Weighted clusters for the spin-1/2 Heisenberg model on a bond-depleted face-centred cubic lattice, J = (1, −0.3, 0.5, 0.5)

Spins 1/2 sit on an infinite face-centred cubic lattice with 1/6 of its bonds removed. Its 3D cell has four sites (A1 to A4), and A3(0,1,0) is A3 shifted by (0,1,0) cells. Each cell's 20 bonds form four symmetry classes:
class 1, J₁ = 1: A1–A3(0,1,0), A2–A4(−1,0,0) (making dimers)
class 2, J₂ = −0.3: A1–A3, A2–A4 (making dimers)
class 3, J₃ = 0.5: A1–A2(1,0,0), A1–A2(1,0,1), A1–A4(0,1,0), A1–A4(0,1,1), A2–A3(0,1,0), A2–A3(0,1,−1), A3–A4(−1,0,0), A3–A4(−1,0,1) (making one-dimensional strands)
class 4, J₄ = 0.5: A1–A2, A1–A2(0,0,1), A1–A4, A1–A4(0,0,1), A2–A3, A2–A3(0,0,−1), A3–A4, A3–A4(0,0,1) (making one-dimensional strands)
H = Σ J Sᵢ·Sⱼ counts each bond once, with ħ = 1. Bound the ground-state energy per site, e.

Bounds are rounded outwards (lower ones down, upper ones up), and a tiny safety margin can shift even round values. Unless stated otherwise, gaps and percentages come from the printed numbers.

Let c₁, c₂, c₃, c₄ be the means of ⟨S·S⟩ over each class. Then e = 0.5 c₁ − 0.15 c₂ + c₃ + c₄. Adding angular momenta shows −c₂ ≥ −1/4 on a bond, 4c₃ + 4c₄ ≥ −5/2 on an eight-arm star and c₁ + c₃ + c₄ ≥ −3/4 on a triangle (A1, A2, A3(0,1,0)). Multiplying by 0.15, 0.125 and 0.5 and summing gives e ≥ −0.7250.

Any state bounds e from above. These repeat a unit along the given cell vectors, perhaps with commuting or disjoint gates on top, so that interval arithmetic can evaluate them on the infinite lattice.
optimized unit | repeated by | e ≤
four unentangled spins | (1,0,0) (0,1,0) (0,0,1) | −0.4125 + 10⁻⁶
four spins with 20 commuting gates exp(−iθSᶻSᶻ), one a bond, in local axes | (1,0,0) (0,1,0) (0,0,1) | −0.4853
one 16-site cluster | (1,1,−1) (1,0,1) (1,−1,−1) | −0.4445
one 16-site cluster joined by four 4-site gates | (1,1,1) (1,1,−1) (1,−1,1) | −0.4638

For Anderson's cluster bound, spread one cell's total couplings, 2 for c₁, −0.6 for c₂, 4 for c₃ and 4 for c₄, over the matching terms in a cluster, to make an operator W. Averaged over its symmetry copies, ⟨W⟩ = 4e in the ground state, so e ≥ λ/4 for its lowest eigenvalue λ. The weights can be tuned, and other terms added with weights that cancel over equivalent places, since neither changes that average. These are six of 49 clusters tried with tuned weights, each the best trade-off of bound and simplicity in its size range, except III, picked as a weaker contrast:
I, A1 with five of its ten neighbours: A1, A3, A4, A4(0,0,1), A2(1,0,0), A2(1,0,1)
II, A1 with seven of its ten neighbours: A1, A3, A2, A2(0,0,1), A4, A4(0,0,1), A2(1,0,0), A2(1,0,1)
III, a tetrahedron with four of its 20 neighbours: A1, A2, A3, A4, A1(0,−1,0), A2(1,0,0), A3(0,1,0), A4(−1,0,0)
IV, A1 with its ten neighbours: A1, A3, A3(0,1,0), A2, A2(0,0,1), A4, A4(0,0,1), A2(1,0,0), A2(1,0,1), A4(0,1,0), A4(0,1,1)
V, A1 with its ten neighbours and two further sites: A1, A3, A3(0,1,0), A2, A2(0,0,1), A4, A4(0,0,1), A2(1,0,0), A2(1,0,1), A3(1,1,0), A4(0,1,0), A4(0,1,1), A1(0,1,0)
VI, A1 with its ten neighbours and three further sites: A1, A3, A3(0,1,0), A2, A2(0,0,1), A4, A4(0,0,1), A3(1,0,0), A2(1,0,0), A2(1,0,1), A3(1,1,0), A4(0,1,0), A4(0,1,1), A1(0,1,0)

The table has certified lower bounds on e, with the number of free weights in brackets. The gap is from a row's best bound to the best trial state's energy, relative to that energy's magnitude, 0.4853.
cluster | sites | bonds by class | equal weights | tuned weights | added pair terms | added four-site terms | gap | seconds
I | 6 | 2+1+2+4 | −0.8507 | −0.6626 (1) | −0.6626 (2) | none free | 37% | <0.1
II | 8 | 2+3+2+8 | −0.8360 | −0.6321 (4) | −0.6321 (6) | −0.6246 (15) | 29% | 0.2
III | 8 | 4+2+4+4 | −0.7990 | none free | none free | none free | 65% | <0.1
IV | 11 | 3+3+6+10 | −0.7406 | −0.5532 (8) | −0.5528 (13) | −0.5526 (42) | 14% | 3
V | 13 | 3+4+10+12 | −0.7329 | −0.5510 (12) | −0.5436 (24) | not run | 12% | 4
VI | 14 | 3+4+12+14 | −0.6805 | −0.5510 (14) | −0.5434 (31) | not run | 12% | 10
On VI, tuned weights close 66% of the gap from −0.6805 and added pair terms 3.9%. The 6 sites of I beat the 8 of III by 0.1364.

Number the sites of V from 1 to 13. Each row's terms share its weight evenly.
for | terms | equal weight | mean in a ground state of that W | tuned weight
c₁ | 1–3 | 2/3 | 0.199 | 1.08
c₁ | 6–8, 7–9 | 4/3 | −0.582 | 0.92
c₂ | 1–2 | −0.15 | 0.145 | 0
c₂ | 3–13 | −0.15 | 0.174 | −0.57
c₂ | 4–6, 5–7 | −0.3 | 0.115 | −0.03
c₃ | 1–8, 1–9 | 0.8 | −0.119 | 1.82
c₃ | 1–11, 1–12 | 0.8 | −0.399 | 1.73
c₃ | 3–4, 3–5 | 0.8 | −0.430 | 0.45
c₃ | 8–10, 9–10 | 0.8 | −0.268 | 0
c₃ | 10–11, 10–12 | 0.8 | −0.296 | 0
c₄ | 1–4, 1–5 | 2/3 | −0.213 | 1.69
c₄ | 1–6, 1–7 | 2/3 | 0.022 | 1.81
c₄ | 2–4, 2–5 | 2/3 | −0.434 | 0
c₄ | 2–6, 2–7 | 2/3 | −0.186 | 0
c₄ | 3–11, 3–12 | 2/3 | −0.249 | 0.43
c₄ | 11–13, 12–13 | 2/3 | −0.432 | 0.07
Equal weights let c₄ be −0.434 on 2–4 but 0.022 on the equivalent 1–6. Tuning gives these two terms the weights 0 and 0.91, and both means become −0.285 in a mixture of the tuned W's lowest states. For total Sᶻ = 5/2, 7/2, 9/2, 11/2, 13/2, W's lowest levels are −2.2046, −2.2046, −2.2046, −2.1659, 2.3500, and no other sector goes below the least of them. With these rounded weights, interval Cholesky factorization proves W ≥ −2.2046, so e ≥ −0.5512. The table's −0.5510 comes from a separate certificate, with the weights tuned to seven decimals.

That optimum still tells apart operators that the lattice makes equivalent. Added terms equalize the sets (a), (b) and (c) in turn, each the best of up to four tried, using three of the twelve further free weights.
set | added terms | mean just before its turn | weight
(a) | S·S on 3–8, 3–9 | 0.037 | 0.089
(a) | S·S on 6–10, 7–10 | −0.278 | −0.089
(b) | S·S on 2–8, 2–9 | −0.228 | −0.107
(b) | S·S on 3–6, 3–7 | −0.156 | 0.107
(c) | S·S on 4–11, 5–12 | 0.246 | 0.286
(c) | S·S on 10–13 | 0.189 | −0.286
The 16 earlier weights are now 1.12, 0.88, −0.226, −0.205, −0.169, 1.798, 1.71, 0.429, −0.021, 0.084, 1.738, 1.85, 0.021, −0.087, 0.403, 0.075. With this rounding, W ≥ −2.1853, so e ≥ −0.5464, a gain of 0.0048. With unrounded weights, the three steps bring 66%, 14% and 20% of the gain. The table's −0.5436 comes from a separate certificate, with all 24 free weights tuned to seven decimals.

The best lower bound is the table's entry for VI with added pair terms, whose certificate isn't printed. So −0.5434 ≤ e ≤ −0.4853, which is 0.0728 to 0.1309 below the unentangled state's −0.4125. Diagonalizing 20 sites with periods (1,1,−1) (1,−1,0) (0,1,2) gives an uncertified −0.5282.
uncertified mean | optimum of cluster VI | best trial state | difference × coefficient in e
c₁ | 0.1564 | 0.2297 | 0.0367
c₂ | 0.2153 | 0.2323 | −0.0026
c₃ | −0.2905 | −0.2778 | 0.0127
c₄ | −0.2988 | −0.2875 | 0.0113
The last column adds up to 0.0581, which is cluster VI's gap.

Retuning cluster V, without added terms, at other values of J₂ gives these bounds, beside its uncertified means:
J₂ | e ≥ | c₁ | c₂ | c₃ | c₄
−0.9 | −0.6241 | 0.13 | 0.25 | −0.29 | −0.29
−0.7 | −0.5995 | 0.13 | 0.25 | −0.29 | −0.29
−0.5 | −0.5751 | 0.12 | 0.24 | −0.29 | −0.29
−0.1 | −0.5279 | 0.10 | 0.22 | −0.28 | −0.28
0.1 | −0.5090 | 0.06 | 0.15 | −0.28 | −0.26
0.5 | −0.5113 | −0.17 | −0.23 | −0.29 | −0.09
Used as a trial state at another J₂, the original ground state has energy e + (0.5 c₂)(J₂ + 0.3), which can't be below that row's bound. Since e ≤ −0.4853, J₂ = 0.5 gives c₂ ≥ (−0.5113 + 0.4853)/0.4 ≥ −0.065.